Density-matrix bounds for H₂GeAlH as the Al–Ge bond stretches, (6e, 7o)

The model geometry is Cs, with these bond lengths in Å: Al–Ge 2.32; Al–H1 1.59; Ge–H2, Ge–H3 1.72. Angles: H2–Ge–Al 53°, H1–Al–Ge 157°. Dihedral: H2–Ge–Al–H1 −50°. From there Al–Ge is set to r = 2.32, 2.8, 3.4, 3.9, 4.6 and 5.8 Å, the pieces moving rigidly. At each point H is the Coulomb Hamiltonian of 6 electrons in the 7 natural orbitals of a ¹A′ CASSCF/cc-pVDZ solution, with 21 inner orbitals (15 a′, 6 a″) kept full. This finite model is defined by its integrals in double precision, and its lower bounds say nothing about the continuum.

Orbitals at 2.32 Å (Cs labels; main atomic weights; outer means beyond the valence shells):
1 (a′): mixed; Ge 4s 37%, Al 3p 19%, H1 1s 18%
2 (a′): σ(Al–H1); H1 1s 37%, Ge 4s 22%, Ge 4p 14%
3 (a′): mixed; Ge 4p 48%, Al 3p 26%
4 (a′): mixed; Ge 4p 47%, Al 3s 23%
5 (a′): σ*(Al–H1); H1 1s 26%, Al 3p 26%, Ge 4p 22%
6 (a′), 7 (a″): partly outer

E(r) is H's lowest singlet eigenvalue, in millihartree (mEh) from −2318.937 hartree. The correlation energy will mean its depth below the restricted Hartree–Fock solution of H that is reached from Φ, the closed-shell determinant of these orbitals with most weight in that state. How do the lower bounds hold up along this path, and do MP2 or coupled cluster fall below them?

Energy bounds are rounded outwards (lower ones down, upper ones up), and MP2, CCSD and CCSD(T) energies towards E. The bounds' gaps, and the percentages that follow, come from the printed numbers, and are rounded up where marked ≤.

⟨H⟩ is linear in the one- and two-electron density matrices (the moments), so its minimum under conditions that every state obeys is a lower bound, here certified in interval arithmetic. The minimizing moments are called the optimum. With annihilators a, occupations n = a†a and their total N, ⟨B†B⟩ ≥ 0 for any linear combination B of monomials aa (D), a†a† (Q) or a†a (G). For aaa (T1) or a†aa (T2), the three-electron terms cancel in ⟨B†B + BB†⟩ ≥ 0. The moments are spin-invariant, and obey the sum rules ⟨X(N − 6)⟩ = ⟨XS_z⟩ = 0 for X = 1 or a†a.

Full CI gives the trial state Ψ (¹A′), which is numerically exact, so the gaps below are the lower bounds' own slack.
r | natural occupations | weight of Φ | correlation energy | E ≤
2.32 Å | 1.98 1.97 1.92 0.07 0.03 0.01 0.01 | 0.94 | 46.6 | −46.735
2.8 Å | 1.98 1.97 1.88 0.10 0.03 0.02 0.02 | 0.92 | 52.3 | −24.297
3.4 Å | 1.98 1.95 1.89 0.06 0.06 0.04 0.02 | 0.91 | 55.5 | −2.148
3.9 Å | 1.98 1.94 1.88 0.06 0.06 0.06 0.02 | 0.90 | 59.6 | −3.343
4.6 Å | 1.98 1.94 1.87 0.07 0.06 0.06 0.02 | 0.90 | 61.1 | −4.905
5.8 Å | 1.98 1.94 1.87 0.07 0.06 0.06 0.02 | 0.90 | 61.3 | −4.827

Lower bounds, with each gap as a share of the correlation energy:
r | DQ | DQG | DQG+T1 | DQG+T1+T2
2.32 Å | −107.0 (129%) | −50.77 (8.7%) | −47.857 (2.4%) | −46.800 (0.14%)
2.8 Å | −106.0 (156%) | −29.86 (11%) | −26.270 (3.8%) | −24.414 (0.22%)
3.4 Å | −108.4 (191%) | −5.52 (6.1%) | −3.098 (1.7%) | −2.178 (0.054%)
3.9 Å | −131.7 (215%) | −4.957 (2.7%) | −3.759 (0.70%) | −3.351 (0.013%)
4.6 Å | −161.2 (256%) | −5.893 (1.6%) | −5.125 (0.36%) | −4.907 (≤ 0.0033%)
5.8 Å | −195.9 (312%) | −5.623 (1.3%) | −4.971 (0.23%) | −4.829 (≤ 0.0033%)
mean seconds | 0.07 | 0.1 | 0.3 | 2.0

Next is the DQG optimum, uncertified. An eigenvalue is the least value of a condition's mean square over B with coefficients of norm 1 (– if above −10⁻⁵).
r | DQG gap | largest difference from Ψ's occupations | T1 eigenvalue | T2 eigenvalue | gap closed by T1
2.32 Å | 4.035 | 0.0071 | −0.0057 | −0.0092 | 72%
2.8 Å | 5.563 | 0.012 | −0.0093 | −0.012 | 65%
3.4 Å | 3.372 | 0.0079 | −0.0078 | −0.012 | 72%
3.9 Å | 1.614 | 0.0034 | −0.0095 | −0.016 | 74%
4.6 Å | 0.988 | 0.0026 | −0.017 | −0.030 | 78%
5.8 Å | 0.796 | 0.0026 | −0.023 | −0.045 | 82%

At 2.32 Å, Ψ has the leading weights |2220000⟩ 0.939, |2202000⟩ 0.027, |2200002⟩ 0.0047 (digits are occupations of that point's natural orbitals, in order). The DQG optimum violates T2, for example on orbitals 1 [mixed], 2 [σ(Al–H1)], 3, 4 [mixed] and 5 [σ*(Al–H1)]. Take B₁ = a†₂↓a₄↑a₁↑, B₂ = a†₁↓a₄↑a₂↑ and B₃ = a†₃↓a₅↑a₁↑, with {B₂†, B₃} = 0 (braces are anticommutators).
rounded mean of | Ψ | DQG
{B₁†, B₁} = n₁↑(1−n₂↓)n₄↑ + (1−n₁↑)n₂↓(1−n₄↑) = n₂↓ − n₁↑n₂↓ + n₁↑n₄↑ − n₂↓n₄↑ | 0.0060 | 0.0051
{B₂†, B₂} = (1−n₁↓)n₂↑n₄↑ + n₁↓(1−n₂↑)(1−n₄↑) | 0.0071 | 0.0045
{B₃†, B₃} = n₁↑(1−n₃↓)n₅↑ + (1−n₁↑)n₃↓(1−n₅↑) | 0.0056 | 0.0026
{B₁†, B₂} = −[n₄↑ + (1−n₄↑)]a†₁↑a†₁↓a₂↓a₂↑ = −a†₁↑a†₁↓a₂↓a₂↑ | −0.0050 | −0.0041
{B₁†, B₃} = −[n₁↑ + (1−n₁↑)]a†₃↓a†₄↑a₅↑a₂↓ = −a†₃↓a†₄↑a₅↑a₂↓ | 0.0016 | 0.0037
For B = B₁ + B₂ − B₃, the last column gives ⟨B†B + BB†⟩ = 0.0051 + 0.0045 + 0.0026 − 2×0.0041 − 2×0.0037 = −0.0034, against 0.0055 in Ψ. Alone, this 3×3 block gives E ≥ −50.74, closing 0.7% of the gap.

That optimum also violates T1, for example on orbitals 1 [mixed], 2 [σ(Al–H1)], 3, 4 [mixed] and 5 [σ*(Al–H1)]. Take B₁ = a₄↑a₃↑a₂↑ and B₂ = a₅↑a₂↑a₁↑.
rounded mean of | Ψ | DQG
{B₁†, B₁} = n₂↑n₃↑n₄↑ + (1−n₂↑)(1−n₃↑)(1−n₄↑) = 1 − n₂↑ − n₃↑ − n₄↑ + n₂↑n₃↑ + n₂↑n₄↑ + n₃↑n₄↑ | 0.0029 | 0.0014
{B₂†, B₂} = n₁↑n₂↑n₅↑ + (1−n₁↑)(1−n₂↑)(1−n₅↑) | 0.0019 | 0.0008
{B₁†, B₂} = −[n₂↑ + (1−n₂↑)]a†₃↑a†₄↑a₅↑a₁↑ = −a†₃↑a†₄↑a₅↑a₁↑ | −0.0022 | −0.0018
In the last column the cross term's size exceeds the Cauchy–Schwarz limit √(0.0014×0.0008) = 0.0011. For B = B₁ + B₂, ⟨B†B + BB†⟩ = 0.0014 + 0.0008 − 2×0.0018 = −0.0014, against 0.0004 in Ψ. Alone, this 2×2 block gives E ≥ −50.75, closing 0.5% of the gap.

At 2.8 Å, where the DQG gap is largest in mEh, Ψ has the leading weights |2220000⟩ 0.917, |2202000⟩ 0.040, |2200020⟩ 0.0084. The DQG optimum violates T2, for example on orbitals 3, 4 [mixed] and 5, 7 [σ*(Al–Ge, Al–H1)]. Take B₁ = a†₄↓a₅↑a₃↑, B₂ = a†₇↓a₇↑a₃↑ and B₃ = a†₅↓a₄↑a₃↑.
rounded mean of | Ψ | DQG
{B₁†, B₁} = n₃↑(1−n₄↓)n₅↑ + (1−n₃↑)n₄↓(1−n₅↑) = n₄↓ − n₃↑n₄↓ + n₃↑n₅↑ − n₄↓n₅↑ | 0.0488 | 0.0526
{B₂†, B₂} = n₃↑n₇↑(1−n₇↓) + (1−n₃↑)(1−n₇↑)n₇↓ | 0.0046 | 0.0031
{B₃†, B₃} = n₃↑n₄↑(1−n₅↓) + (1−n₃↑)(1−n₄↑)n₅↓ | 0.0063 | 0.0021
{B₁†, B₂} = [n₃↑ + (1−n₃↑)]a†₅↑a†₇↓a₇↑a₄↓ = a†₅↑a†₇↓a₇↑a₄↓ | 0.0020 | 0.0025
{B₁†, B₃} = −[n₃↑ + (1−n₃↑)]a†₅↑a†₅↓a₄↓a₄↑ = −a†₅↑a†₅↓a₄↓a₄↑ | −0.0085 | −0.0110
{B₂†, B₃} = [n₃↑ + (1−n₃↑)]a†₅↓a†₇↑a₇↓a₄↑ = a†₅↓a†₇↑a₇↓a₄↑ | 0.0020 | 0.0025
For B = B₁ − 2B₂ + 3B₃, the last column gives ⟨B†B + BB†⟩ = 0.0526 + 4×0.0031 + 9×0.0021 − 4×0.0025 − 6×0.0110 − 12×0.0025 = −0.0221, against 0.0409 in Ψ. Alone, this 3×3 block gives E ≥ −29.80, closing 1.1% of the gap.

That optimum also violates T1, for example on orbitals 2 [σ*(Al–Ge, Ge–H)], 3, 4 [mixed] and 6 [Al 3p]. Take B₁ = a₆↓a₆↑a₄↑, B₂ = a₄↑a₂↓a₂↑ and B₃ = a₄↑a₃↓a₃↑.
rounded mean of | Ψ | DQG
{B₁†, B₁} = n₄↑n₆↑n₆↓ + (1−n₄↑)(1−n₆↑)(1−n₆↓) = 1 − n₄↑ − n₆↑ − n₆↓ + n₄↑n₆↑ + n₄↑n₆↓ + n₆↑n₆↓ | 0.9388 | 0.9383
{B₂†, B₂} = n₂↑n₂↓n₄↑ + (1−n₂↑)(1−n₂↓)(1−n₄↑) | 0.0482 | 0.0480
{B₃†, B₃} = n₃↑n₃↓n₄↑ + (1−n₃↑)(1−n₃↓)(1−n₄↑) | 0.0157 | 0.0115
{B₁†, B₂} = [n₄↑ + (1−n₄↑)]a†₆↑a†₆↓a₂↓a₂↑ = a†₆↑a†₆↓a₂↓a₂↑ | 0.0004 | 0.0064
{B₁†, B₃} = [n₄↑ + (1−n₄↑)]a†₆↑a†₆↓a₃↓a₃↑ = a†₆↑a†₆↓a₃↓a₃↑ | −0.0901 | −0.0981
{B₂†, B₃} = [n₄↑ + (1−n₄↑)]a†₂↑a†₂↓a₃↓a₃↑ = a†₂↑a†₂↓a₃↓a₃↑ | 0.0101 | 0.0127
For B = B₁ − 2B₂ + 8B₃, the last column gives ⟨B†B + BB†⟩ = 0.9383 + 4×0.0480 + 64×0.0115 − 4×0.0064 − 16×0.0981 − 32×0.0127 = −0.1353, against 0.3700 in Ψ. Alone, this 3×3 block gives E ≥ −29.84, closing 0.4% of the gap.

At 5.8 Å, Ψ has the leading weights |2220000⟩ 0.899, |2202000⟩ 0.031, |2200200⟩ 0.031. The DQG optimum violates T2, for example on orbitals 3 [on Al], 5 [Al 3p] and 6 [Ge 4p]. Take B₁ = a†₃↓a₆↑a₅↓ and B₂ = a†₅↑a₆↑a₃↑.
rounded mean of | Ψ | DQG
{B₁†, B₁} = (1−n₃↓)n₅↓n₆↑ + n₃↓(1−n₅↓)(1−n₆↑) = n₃↓ − n₃↓n₅↓ − n₃↓n₆↑ + n₅↓n₆↑ | 0.908 | 0.957
{B₂†, B₂} = n₃↑(1−n₅↑)n₆↑ + (1−n₃↑)n₅↑(1−n₆↑) | 0.059 | 0.008
{B₁†, B₂} = [n₆↑ + (1−n₆↑)]a†₅↑a†₅↓a₃↓a₃↑ = a†₅↑a†₅↓a₃↓a₃↑ | −0.173 | −0.174
In the last column the cross term's size exceeds the Cauchy–Schwarz limit √(0.957×0.008) = 0.087. For B = B₁ + 4B₂, ⟨B†B + BB†⟩ = 0.957 + 16×0.008 − 8×0.174 = −0.307, against 0.468 in Ψ. Alone, this 2×2 block, the better of two tried, gives E ≥ −5.619, closing 0.5% of the gap.

MP2, CCSD (iterated from the CISD amplitudes) and CCSD(T) are floating-point values for the same H, on the restricted Hartree–Fock solution that Φ relaxes to.
r | HOMO–LUMO gap (hartree) | MP2 | CCSD | CCSD(T)
2.32 Å | 0.42 | −30.0 | −46.48 | −46.631
2.8 Å | 0.35 | −4.8 | −23.58 | −24.02
3.4 Å | 0.39 | 22.5 | −1.958 | −2.061
3.9 Å | 0.40 | 23.8 | −3.219 | −3.280
4.6 Å | 0.41 | 23.1 | −4.809 | −4.854
5.8 Å | 0.41 | 23.4 | −4.739 | −4.782
All the values shown lie above the upper bounds, and so above E.

One point's lower bound and another's upper bound enclose E(5.8 Å) − E(2.32 Å), which the trial energies put at 41.908.
conditions | at least | at most | width over that
DQG | −5.623 − (−46.735) = 41.112 | −4.827 − (−50.77) = 45.943 | 12%
DQG+T1 | −4.971 − (−46.735) = 41.764 | −4.827 − (−47.857) = 43.03 | 3.0%
DQG+T1+T2 | −4.829 − (−46.735) = 41.906 | −4.827 − (−46.800) = 41.973 | 0.16%
DQG proves that 2.32 Å is the lowest of these points in this orbital space, whereas DQ cannot rule out 2.8 Å, 3.4 Å, 3.9 Å, 4.6 Å or 5.8 Å.